4 fermions (2 up, 2 down) with linear and harmonic forces in 2D

In the 2D continuum (ħ = 1), 4 fermions (2 up, 2 down) have H = Σ pᵢ²/2 + Σ (rᵢⱼ + rᵢⱼ²/10), with 6 pairs. Bound the lowest energy E at zero total momentum.

Final and intermediate bounds are rounded outwards (lower ones down, upper ones up), with their coefficients rounded in the safe direction. Gaps come from the printed numbers.

1. Hall and Post's identity. At zero total momentum Σ pᵢ² = Σ (pᵢ − pⱼ)²/4, so H is 1/2 of a sum over pairs of h = −∇² + 2r + r²/5. Total spin at least 0 makes at least 3·4·2/8 = 3 of the 6 pairs triplets on average, and those are odd in r. Odd levels lie higher, so that least number is the worst case.

2. A Coulomb envelope. Positive powers of r are convex in 1/r, so they lie above their tangents, and −∇² − g/r ≥ −g²/(2ℓ + 1)² at angular momentum ℓ.
Touching at r = 0.6, h ≥ −∇² + 2.616 − 0.8064/r ≥ 2.616 − 0.8064²/1 ≥ 1.9657 for even pairs.
Touching at r = 1.2, h ≥ −∇² + 5.664 − 3.5712/r ≥ 5.664 − 3.5712²/9 ≥ 4.2469 for odd pairs.
So E ≥ (3/2)·1.9657 + (3/2)·4.2469 ≥ 9.318.

3. Local energies. If φu > 0 and Q = r(h − ε)(φu)/φ ≥ 0, then h ≥ ε at that angular momentum, by Barta's inequality. The polynomial u is the series solution of Q = 0, cut off and rounded down.
Even pairs are lowest at ℓ = 0.
ε = 2.72, φ = exp(−1.2r − 0.17r²): Q = −ru″ − (1 − 2.4r − 0.68r²)u′ + (1.2 − 3.48r + 1.184r² + 0.0844r³)u.
Then u = 1 + 1.2r gives Q ≥ 0.84r − 2.18r² + 1.50r³ + 0.101r⁴ ≥ 0, as 2.18² ≤ 4·0.84·1.50.
ε = 2.90, φ = exp(−1.7r − 0.17r²): Q = −ru″ − (1 − 3.4r − 0.68r²)u′ + (1.7 − 5.11r + 0.844r² + 0.0844r³)u.
Then u = 1 + 1.7r + 0.89r² gives Q ≥ 0.878r² − 1.82r³ + 0.894r⁴ + 0.0751r⁵ ≥ r²(r − 0.92)²(1.03 + 0.0751r), term by term.
ε = 2.93, φ = exp(−2r − 0.17r²): Q = −ru″ − (1 − 4r − 0.68r²)u′ + (2 − 6.25r + 0.64r² + 0.0844r³)u.
Then u = 1 + 2r + 1.437r² + 0.43r³ gives Q ≥ 0.002r + 0.35747r³ − 0.72182r⁴ + 0.39648r⁵ + 0.036292r⁶ ≥ 0, as 0.72182² ≤ 4·0.35747·0.39648.
Odd pairs are lowest at ℓ = 1.
ε = 4.80, φ = r·exp(−1.2r − 0.17r²): Q = −ru″ − (3 − 2.4r − 0.68r²)u′ + (3.6 − 4.88r + 1.184r² + 0.0844r³)u.
Then u = 1 + 1.2r gives Q ≥ 2.32r − 3.86r² + 1.50r³ + 0.101r⁴ ≥ r(r − 1.153)²(1.7329 + 0.101r), term by term.
ε = 4.94, φ = r·exp(−1.7r − 0.17r²): Q = −ru″ − (3 − 3.4r − 0.68r²)u′ + (5.1 − 6.47r + 0.844r² + 0.0844r³)u.
Then u = 1 + 1.7r + 0.9975r² gives Q ≥ 2.8712r² − 3.5781r³ + 0.98537r⁴ + 0.084189r⁵ ≥ r²(r − 1.52)²(1.241 + 0.084189r), term by term.
ε = 4.99, φ = r·exp(−2r − 0.17r²): Q = −ru″ − (3 − 4r − 0.68r²)u′ + (6 − 7.63r + 0.64r² + 0.0844r³)u.
Then u = 1 + 2r + 1.546r² + 0.5589r³ gives Q ≥ 0.002r + 0.0005r² + 1.7311r³ − 1.9661r⁴ + 0.48817r⁵ + 0.047171r⁶ ≥ r³(r − 1.63)²(0.6419 + 0.047171r), term by term.
The first polynomials give E ≥ (3/2)·2.72 + (3/2)·4.80 = 11.28, and the last E ≥ (3/2)·2.93 + (3/2)·4.99 = 11.88.

4. A trial state. Fill the unit oscillator's orbitals, labelled by right and left circular quanta: (0,0) (1,0) for both spins. The pair distribution follows from the form factors ⟨a|e^(ik·r)|b⟩, quoted without e^(−x/2), where x = k²/2. Each mode contributes the Laguerre polynomial Lₙ(y) on the diagonal, and the squared modulus (m!/n!)y^(n−m)[Lₘ^(n−m)(y)]² between m < n quanta, with y = x/2. The squared form factors between different orbitals are x/2 for (0,0)(1,0).
The diagonal form factors sum to 4 − x, whose square is 16 − 8x + x².
Exchange removes the sum of all squared moduli, 2 + x²/4 (each spin).
Halving the rest, Σ⟨e^(ik·rᵢⱼ)⟩ = (6 − 4x + x²/4)e^(−x). By Fourier transformation, xʲe^(−x) adds to ⟨rˢ⟩ the Gaussian's value times (−s/2)(1 − s/2)…(j − 1 − s/2).
In Σ⟨rᵢⱼ⟩ the powers of x count as 1, −1/2, −1/4 times √(π/2), which gives (6 + 2 − 1/16)·√(π/2) ≤ 9.9482.
In Σ⟨rᵢⱼ²⟩ the powers of x count as 1, −1, 0 times 2, which gives (6 + 4)·2 = 20.
No particle can lose a quantum, so the centre of mass is in its ground state, and the relative motion has the oscillator energy 2 + 3 = 5, half of it kinetic.

5. The upper bound. Stretching that state by t gives ⟨H⟩ ≤ 5/(2t²) + 9.9482t + 2t². At t = 0.73, E ≤ 13.020.

Result: 11.88 ≤ E ≤ 13.020. Relative to the trial state's kinetic energy, (5/2)/0.73² ≈ 4.69, the gaps are 78.9% (Coulomb envelope), 37.1% (first polynomial) and 24.3% (last polynomial). The pair's numerical solution, which guided each ε, would give 12.003 (uncertified).

Second case. 4 fermions (2 up, 2 down) have H = Σ pᵢ²/2 + Σ (rᵢⱼ + rᵢⱼ²), with 6 pairs.

1. Hall and Post's identity. At zero total momentum Σ pᵢ² = Σ (pᵢ − pⱼ)²/4, so H is 1/2 of a sum over pairs of h = −∇² + 2r + 2r². Total spin at least 0 makes at least 3·4·2/8 = 3 of the 6 pairs triplets on average, and those are odd in r.

2. A Coulomb envelope.
Touching at r = 0.5, h ≥ −∇² + 3.5 − 1/r ≥ 3.5 − 1²/1 = 2.5 for even pairs.
Touching at r = 0.92, h ≥ −∇² + 8.7584 − 4.807552/r ≥ 8.7584 − 4.807552²/9 ≥ 6.1903 for odd pairs.
So E ≥ (3/2)·2.5 + (3/2)·6.1903 ≥ 13.035.

3. Local energies.
Even pairs are lowest at ℓ = 0.
ε = 4.06, φ = exp(−1.1r − 0.56r²): Q = −ru″ − (1 − 2.2r − 2.24r²)u′ + (1.1 − 3.03r − 0.464r² + 0.7456r³)u.
Then u = 1 + 1.1r gives Q ≥ 0.6r − 1.34r² + 0.235r³ + 0.820r⁴ ≥ r(r − 0.65)²(1.30 + 0.820r), term by term.
ε = 4.18, φ = exp(−1.5r − 0.56r²): Q = −ru″ − (1 − 3r − 2.24r²)u′ + (1.5 − 4.19r − 1.36r² + 0.7456r³)u.
Then u = 1 + 1.5r + 0.64r² gives Q ≥ 0.515r² − 1.11r³ + 0.248r⁴ + 0.477r⁵ ≥ r²(r − 0.73)²(0.944 + 0.477r), term by term.
ε = 4.207, φ = exp(−1.9r − 0.56r²): Q = −ru″ − (1 − 3.8r − 2.24r²)u′ + (1.9 − 5.577r − 2.256r² + 0.7456r³)u.
Then u = 1 + 1.9r + 1.313r² + 0.4308r³ gives Q ≥ 0.001r + 0.74847r³ − 1.0531r⁴ + 0.007088r⁵ + 0.32120r⁶ ≥ r³(r − 1.04)²(0.6751 + 0.32120r), term by term.
Odd pairs are lowest at ℓ = 1.
ε = 7.56, φ = r·exp(−1.1r − 0.56r²): Q = −ru″ − (3 − 2.2r − 2.24r²)u′ + (3.3 − 4.29r − 0.464r² + 0.7456r³)u.
Then u = 1 + 1.1r gives Q ≥ 1.76r − 2.72r² + 0.235r³ + 0.820r⁴ ≥ r(r − 0.97)²(1.82 + 0.820r), term by term.
ε = 7.71, φ = r·exp(−1.5r − 0.56r²): Q = −ru″ − (3 − 3r − 2.24r²)u′ + (4.5 − 5.48r − 1.36r² + 0.7456r³)u.
Then u = 1 + 1.5r + 0.721r² gives Q ≥ 0.002r + 1.350r² − 2.016r³ + 0.1378r⁴ + 0.5375r⁵ ≥ r²(r − 1.036)²(1.2515 + 0.5375r), term by term.
ε = 7.76, φ = r·exp(−2.2r − 0.56r²): Q = −ru″ − (3 − 4.4r − 2.24r²)u′ + (6.6 − 8.12r − 2.928r² + 0.7456r³)u.
Then u = 1 + 2.2r + 2.01r² + 1.006r³ + 0.2877r⁴ gives Q ≥ 0.0016r³ + 1.3089r⁴ − 1.2053r⁵ − 0.092312r⁶ + 0.21450r⁷ ≥ r⁴(r − 1.52)²(0.5597 + 0.21450r), term by term.
The first polynomials give E ≥ (3/2)·4.06 + (3/2)·7.56 = 17.43, and the last E ≥ (3/2)·4.207 + (3/2)·7.76 ≥ 17.950.

4. A trial state. As in the last case.

5. The upper bound. Stretching that state by t gives ⟨H⟩ ≤ 5/(2t²) + 9.9482t + 20t². At t = 0.54, E ≤ 19.778.

Result: 17.950 ≤ E ≤ 19.778. Relative to the trial state's kinetic energy, (5/2)/0.54² ≈ 8.57, the gaps are 78.7% (Coulomb envelope), 27.4% (first polynomial) and 21.3% (last polynomial). The pair's numerical solution would give 18.029 (uncertified).